Torsional levels of dichloro(dichloromethyl)silane

Let φ be the H–Si–C–H dihedral angle of dichloro(dichloromethyl)silane (SMILES ClC(Cl)[SiH](Cl)Cl). In cm⁻¹, on 2π-periodic functions,

H = −F d²/dφ² + V, F = 0.174, V = 801 + 317 cos φ + 161 cos 2φ + 681 cos 3φ + 21 cos 4φ − 15 cos 5φ.

V was fitted to MP2/def2-TZVP energies along a relaxed scan (rms error 8 cm⁻¹), and F to the inverse reduced moment of inertia; the rounded numbers define H. Let E₀ < E₁ < … be the levels whose states are even in φ. Bound the ground level E₀ and the spacings above it, and find what they prove about the shape of dichloro(dichloromethyl)silane. All claims are about this model, not about experiment.

Bounds, including derived ones, the tabulated min U and any figure marked "at least", are rounded outwards (lower ones down, upper ones up). Percentages come from the printed numbers.

Between 0° and 180°, V peaks at 0° (1966.0) and 119° (1241.6). The well at 65° has V = 157.6612 and V″ = 6584.390, so its harmonic quantum is √(2·0.174·6584.390) = 47.8682 and its harmonic ground level 181.5953. The well at 180° has V = 0.0000 and V″ = 5091.000, so its harmonic quantum is √(2·0.174·5091.000) = 42.0912 and its harmonic ground level 21.0456.

For any S(φ), Barta's inequality with exp S gives E₀ ≥ min U, where U = V − 0.174(S″ + S′²). A cosine series S makes U a polynomial in cos φ, whose minimum is checked by Sturm's theorem.

S = −32 cos φ gives U ≈ 711.9 + 311.4 cos φ + 250.1 cos 2φ + 681.0 cos 3φ + 21.0 cos 4φ − 15.0 cos 5φ, with the minima 8.4 at 66° and 5.6 at 180°.

S = −53.97 cos φ + 16.61 cos 2φ gives a U with the minima 21.0150 at 72° and 20.9414 at 176°.

S = −53.488396 cos φ + 21.444464 cos 2φ + 2.0873141 cos 3φ gives a U with the minima 22.202190 at 83°, 20.963594 at 174° and 20.963594 at 180°.

cosines in S | best min U found | distance to the upper bound 20.963601, relative to the zero-point energy 21.0 | time
1 | 5.5 | 74% | 70 ms
2 | 20.941 | 0.11% | 100 ms
3 | 20.963593 | 3.8×10⁻⁵% | 200 ms

Excited levels need another argument. Keep cos mφ for m ≤ M. Within the omitted waves H ≥ 0.174m², and only the first 5 of them couple back, so a finite matrix bounds every level from below. That floor passes E₂ only from m ≈ √(181.5/0.174) = 32.3. The upper ends are Ritz values, and the results after this table use M = 70. Rows that would repeat the one above are left out.

M | E₀ | E₂ | time
14 | [−170, 31] | [−66, 226] | 10 ms
28 | [−63, 22] | [21, 182] | 30 ms
42 | [20.96347, 20.96364] | [111, 182] | 40 ms
56 | [20.963600, 20.963601] | [181.486288, 181.486289] | 60 ms

In this table Barta's bound with 3 cosines is passed at M = 56. The lowest harmonic level, 21.0456, is too high by at least 0.081.

With E₁ in [104.1526, 104.1527], the spacing E₁ − E₀ is 83.188 to 83.190. The same truncation works in the other sector, where the bounds are subtracted before rounding. Among sin mφ, the lowest level is 41.761 to 41.762 above E₀. E₀ is about 1220.6 below the lowest peak, at 119°.

Which levels belong to the well at 65°? A Ritz vector's residual, over the certified distance to the neighbouring levels, bounds the error in any probability (Davis–Kahan), here by 2×10⁻⁶. The weights from 0° to 119°, with its symmetric images, are:

level | energy | weight
E₀ | [20.963600, 20.963601] | ≤ 0.001
E₁ | [104.1526, 104.1527] | ≤ 0.001
E₂ | [181.486288, 181.486289] | ≥ 0.999

So E₂ is the first of these levels to lie mostly in that range, and it is below the well's rim, 1241.6. That conformer of dichloro(dichloromethyl)silane is 160.52 to 160.53 cm⁻¹ above the ground level. Against the well at 180°, the minima alone would say 157.66, and the harmonic levels 160.55.

Gaps and ratios use the printed bounds unless stated. Intermediate decimals and uncertified values are each rounded from full precision.